Making a bootstrap see the offset charge of two capacitively coupled Josephson junctions

Superconducting islands 1 and 2 and the ground, 0, are joined by the junctions 1–0 and 1–2 (area 0.75). A junction of the default area, 1, has capacitance C and Josephson energy 0.5, in units of e²/2C. A further capacitance C joins each of 1–0 and 2–0. H = 4(n − g)ᵀc⁻¹(n − g) + V, where c is the capacitance matrix in units of C, nⱼ = −i ∂/∂φⱼ counts Cooper pairs, with no cut-off, the offset charges are g = (0.1, 0.25), and
  V = −0.5 cos φ₁ − 0.375 cos(φ₁ − φ₂).
Bound the ground energy E₀.

Bounds, including those on the charging energy, ε and the shift, are rounded outwards (lower ones down, upper ones up). Gaps and percentages come from the printed numbers.

Here c = [2.75, −0.75; −0.75, 1.75], so the charging energy at g = 0 is (28n₁² + 24n₁n₂ + 44n₂²)/17. With the offsets it is (2800n₁² + 2400n₁n₂ + 4400n₂² − 1160n₁ − 2440n₂ + 363)/1700. With uⱼ = exp(iφⱼ), n − g has the same commutators as n, so squares alone can't prove more than the ground energy at g = 0. But charges are integers, which makes each of these products P nonnegative:
  n₁(n₁ − 1), n₂(n₂ − 1), (n₁ + n₂)(n₁ + n₂ − 1), (n₁ − n₂)(n₁ − n₂ + 1)

Subtracting
  0.7n₂(n₂ − 1) + 0.4(n₁ + n₂)(n₁ + n₂ − 1)
leaves the charging energy (2120n₁² + 1040n₁n₂ + 2530n₂² − 480n₁ − 570n₂ + 363)/1700, which is at least 0.185 for all real n. Its offset can only raise the energy, so E₀ ≥ 0.185 + min ε, where ε is the local energy of any exp F under (212n₁² + 104n₁n₂ + 253n₂²)/170 + V. Take
  F = 0.28 cos φ₁ + 0.14 cos(φ₁ − φ₂)
  ∂₁F = −0.28 sin φ₁ − 0.14 sin(φ₁ − φ₂)
  ∂₂F = 0.14 sin(φ₁ − φ₂)
  ε = (−59241 − 128200 cos φ₁ − 31360 cos φ₂ + 41552 cos 2φ₁ − 66050 cos(φ₁ − φ₂) + 31360 cos(2φ₁ − φ₂) + 17689 cos(2φ₁ − 2φ₂))/850000
A sum of squares proves ε ≥ −0.28, so E₀ ≥ −0.095. With more harmonics,
  F = 0.36 cos φ₁ + 0.04 cos φ₂ − 0.01 cos 2φ₁ + 0.17 cos(φ₁ − φ₂) − 0.01 cos(2φ₁ − φ₂)
  ε = (−384870 − 152694 cos φ₁ + 5072 cos φ₂ + 106344 cos 2φ₁ + 25856 cos(φ₁ + φ₂) − 35792 cos(φ₁ − φ₂) + 4048 cos 2φ₂ − 30528 cos 3φ₁ − 832 cos(2φ₁ + φ₂) + 18072 cos(2φ₁ − φ₂) + 27336 cos(φ₁ − 2φ₂) + 848 cos 4φ₁ − 37664 cos(3φ₁ − φ₂) + 103137 cos(2φ₁ − 2φ₂) + 1488 cos(4φ₁ − φ₂) − 17714 cos(3φ₁ − 2φ₂) + 893 cos(4φ₁ − 2φ₂))/3400000
Now ε ≥ −0.19, so E₀ ≥ −0.005. On the charge states (−1, 0), (−1, 1), (0, 0), (0, 1), (1, 0),
  H = [4323/1700, 0, −0.25, 0, 0; 0, 3883/1700, −0.1875, −0.25, 0; −0.25, −0.1875, 363/1700, 0, −0.25; 0, −0.25, 0, 2323/1700, −0.1875; 0, 0, −0.25, −0.1875, 2003/1700],
and the vector (0.1, 0.09, 1, 0.05, 0.24) gives E₀ ≤ 0.110.

Level L imposes ⟨O†O⟩ ≥ 0 on products of up to L of V's exponentials, or up to L − 1 and one charge, and ⟨O†PO⟩ ≥ 0 on products of up to L − 1. The duals are checked exactly. The gap is the distance to the best upper bound, relative to the shift E₀(g) − E₀(0) ≈ 0.197.

L | free moments | lower bound without P | with P | gap | seconds
1 | 15 | −0.18 | −0.03 | 0.65 | 0.03
2 | 67 | −0.0995 | 0.0959 | 0.016 | 0.1
3 | 167 | −0.098137 | 0.098936 | 2.5×10⁻⁴ | 2
4 | 315 | −0.09811658 | 0.09898470 | 2.4×10⁻⁶ | 24

A trial state with all |nⱼ| ≤ 15 gives E₀ ≤ 0.09898517. At g = 0, the last bound without P and a similar trial state put E₀(0) in [−0.09811658, −0.09811629], so the shift lies in [0.19710099, 0.19710175]. At level 2 the heaviest term with P is about 0.77 O†PO, with P = n₂(n₂ − 1) and O ≈ 1 + 0.1u₁ − 0.1u₁u₂⁻¹, rounded to tenths and without any smaller terms.

kept at level 2 (selected cases) | lower bound | part of the full gain
no P | −0.0995 | 0%
only ⟨P⟩ ≥ 0 | 0.0634 | 83.4%
only single islands' P | 0.0926 | 98.3%
only P = n₁(n₁ − 1) | −0.0880 | 5.9%
only P = n₂(n₂ − 1) | 0.0379 | 70.3%
only P = (n₁ + n₂)(n₁ + n₂ − 1) | 0.0301 | 66.3%
everything | 0.0959 | 100%

The last optimum without P has ⟨n⟩ = g, and its least ⟨P⟩ is ⟨(n₁ + n₂)(n₁ + n₂ − 1)⟩ = −0.19, which no integer charge allows.

As the first offset varies, with the products P shifted to follow it:

g₁ | E₀, from level 2 and a trial state
0 | [0.0543, 0.0567]
0.2 | [0.1572, 0.1611]
0.4 | [0.2477, 0.2499]
0.6 | [0.1397, 0.1434]
0.8 | [0.0476, 0.0499]